Casimir bounds for a Heisenberg magnet on an infinite decorated chain of four sites per cell

Site i has spin sᵢ and spin vector Sᵢ (ħ = 1). H is the sum of h over all shifts of the site numbers by multiples of 4. Enclose the ground-state energy per cell, e₀, for
  (a) h = S₁·S₃ + 3S₂·S₃ + S₂·S₄ + 4S₂·S₅ + 4S₂·S₆ + 4S₃·S₆ + 3S₄·S₅, with all spins 1/2
  (b) h = 2S₁·S₃ + 2S₂·S₃ + 3S₂·S₄ + 3S₂·S₅ + 4S₂·S₆ + 4S₃·S₆ + 3S₄·S₅, with all spins 1/2
  (c) h = S₁·S₃ + S₂·S₃ + S₂·S₄ + S₂·S₅ + S₂·S₆ + S₃·S₆ + S₄·S₅, with spin 1/2 on sites 1, 2 and 3; 5/2 on site 4

(a) Giving each term its own lowest eigenvalue, e₀ ≥ −15. Larger blocks can do better, and the addition of angular momenta solves some of them. Translates of a term count as the same term.

If the spins of two groups of sites add up to p ≥ q, the scalar product of their spin vectors is at least −q(p + 1). Allowing stars (a site with some of its neighbours), write h as the sum of the left sides in
  2S₅·S₄ ≥ −2·(1/2)·(3/2) = −3/2
  S₆·S₃ ≥ −(1/2)·(3/2) = −3/4
  S₅·(S₂ + S₄ + S₇) ≥ −(1/2)·(5/2) = −5/4
  S₆·(S₃ + S₇ + S₉) ≥ −5/4
  S₆·(S₂ + S₃ + S₇ + S₉ + S₁₀) ≥ −(1/2)·(7/2) = −7/4
  S₆·(S₂ + S₃ + S₇ + S₈ + S₉ + S₁₀) ≥ −(1/2)·4 = −2
The shared terms add up: 2 + 1 = 3 for S₄·S₅; 1 + 1 + 1 + 1 = 4 for S₃·S₆, S₂·S₅; 1 + 1 + 1 = 3 for S₂·S₃; 1·2 + 1·2 = 4 for S₂·S₆. So e₀ ≥ −17/2 = −8.5.

Over all pairs of a group with total spin S, Σ Sᵢ·Sⱼ = [S(S+1) − Σ sᵢ(sᵢ+1)]/2. Allowing fully connected groups, write h as the sum of the left sides in
  S₅·(S₂ + S₄) ≥ −(1/2)·2 = −1
  S₅·(S₂ + S₄ + S₇) ≥ −5/4
  (1/2)S₆·(S₃ + S₉) ≥ −(1/2)·(1/2)·2 = −1/2
  (1/2)S₆·(S₂ + S₃ + S₉ + S₁₀) ≥ −(1/2)·(1/2)·3 = −3/4
  3[S₂·S₃ + S₂·S₆ + S₃·S₆] ≥ 3(3/4 − 3·(3/4))/2 = −9/4
  S₂·S₄ + S₂·S₅ + S₄·S₅ ≥ (3/4 − 3·(3/4))/2 = −3/4
Here 1 + 1 + 1/2 + 1/2 + 1 = 4 for S₂·S₅; 1 + 1 + 1 = 3 for S₄·S₅; 1/2 + 1/2 + 3 = 4 for S₃·S₆; (1/2)·2 + 3 = 4 for S₂·S₆. So e₀ ≥ −13/2 = −6.5. Allowing bipartite blocks (two groups with every bond between them) gains nothing.

For an upper bound, take the state, repeated every four sites, with
  the singlets S₃·S₆ = S₄·S₅ = −3/4
A bond between separate factors of the state gives ⟨Sᵢᶻ⟩⟨Sⱼᶻ⟩. This gives ⟨h⟩ = 4·(−3/4) + 3·(−3/4) = −21/4 = −5.25.

Hence −6.5 ≤ e₀ ≤ −5.25, a gap of 24% of the trial energy's depth below the spectrum's mean (at 0). A ring of 12 sites gives −5.747 (uncertified).

(b) Term by term, e₀ ≥ −63/4.

Allowing stars, write h as the sum of the left sides in
  S₅·S₄ ≥ −3/4
  S₆·S₃ ≥ −3/4
  S₅·(S₄ + S₇) ≥ −1
  S₅·(S₂ + S₄ + S₇) ≥ −5/4
  S₆·(S₃ + S₈) ≥ −1
  2S₆·(S₂ + S₃ + S₇ + S₈ + S₉ + S₁₀) ≥ −2·(1/2)·4 = −4
Here 1 + 1 + 1 = 3 for S₄·S₅; 1 + 1 + 2 = 4 for S₃·S₆; 1 + 1 = 2 for S₁·S₃; 1 + 2 = 3 for S₂·S₅, S₂·S₄; 2·2 = 4 for S₂·S₆. So e₀ ≥ −35/4 = −8.75.

Allowing fully connected groups, write h as the sum of the left sides in
  S₅·(S₄ + S₇) ≥ −1
  S₆·(S₂ + S₃ + S₈ + S₉ + S₁₀) ≥ −7/4
  S₃·(S₁ + S₆) ≥ −1
  2[S₂·S₃ + S₂·S₆ + S₃·S₆] ≥ 2(3/4 − 3·(3/4))/2 = −3/2
  2[S₂·S₄ + S₂·S₅ + S₄·S₅] ≥ −3/2
Here 1 + 2 = 3 for S₄·S₅, S₂·S₄, S₂·S₅; 1 + 1 = 2 for S₁·S₃; 1·2 + 2 = 4 for S₂·S₆; 1 + 1 + 2 = 4 for S₃·S₆. So e₀ ≥ −27/4 = −6.75. Allowing bipartite blocks gains nothing.

For an upper bound, take the state, repeated every four sites, with
  the singlets S₃·S₆ = S₄·S₅ = −3/4
This gives ⟨h⟩ = 4·(−3/4) + 3·(−3/4) = −21/4 = −5.25.

Hence −6.75 ≤ e₀ ≤ −5.25, a gap of 29% of the trial energy's depth below the spectrum's mean (at 0). A ring of 12 sites gives −5.525.

(c) Term by term, e₀ ≥ −29/4.

Allowing stars, write h as the sum of the left sides in
  S₅·(S₄ + S₇) ≥ −(1/2)·4 = −2
  (1/2)S₆·(S₃ + S₇ + S₈ + S₉) ≥ −(1/2)·(1/2)·5 = −5/4
  (1/2)S₆·(S₂ + S₃ + S₇ + S₈ + S₉ + S₁₀) ≥ −(1/2)·(1/2)·6 = −3/2
Here 1/2 + 1/2 = 1 for S₃·S₆, S₂·S₃, S₂·S₄, S₂·S₅; (1/2)·2 = 1 for S₂·S₆. So e₀ ≥ −19/4 = −4.75. Allowing fully connected groups gains nothing. Allowing bipartite blocks gains nothing.

For an upper bound, take the state, repeated every four sites, with
  S₂ + S₅ (spin 1) and S₄ coupled to spin 3/2 up, with scalar product −7/2 and ⟨S₂ᶻ⟩ = ⟨S₅ᶻ⟩ = −3/10, ⟨S₄ᶻ⟩ = 21/10
  S₃ᶻ = 1/2
In a group of sites at its largest spin p, Sᵢ acts as sᵢ/p times the group's spin, and an inner bond gives sᵢsⱼ. The moments follow from a rule: if spins p and q are coupled to total spin S with Sᶻ = S, the first has the mean z component [S(S+1) + p(p+1) − q(q+1)]/(2S + 2). This gives ⟨h⟩ = (−3/10)·(1/2) + (−3/10)·(1/2) − 7/4 + 1/4 + (−3/10)·(−3/10) + (1/2)·(−3/10) − 7/4 = −3.61.

Hence −4.75 ≤ e₀ ≤ −3.61, a gap of 32% of the trial energy's depth below the spectrum's mean (at 0).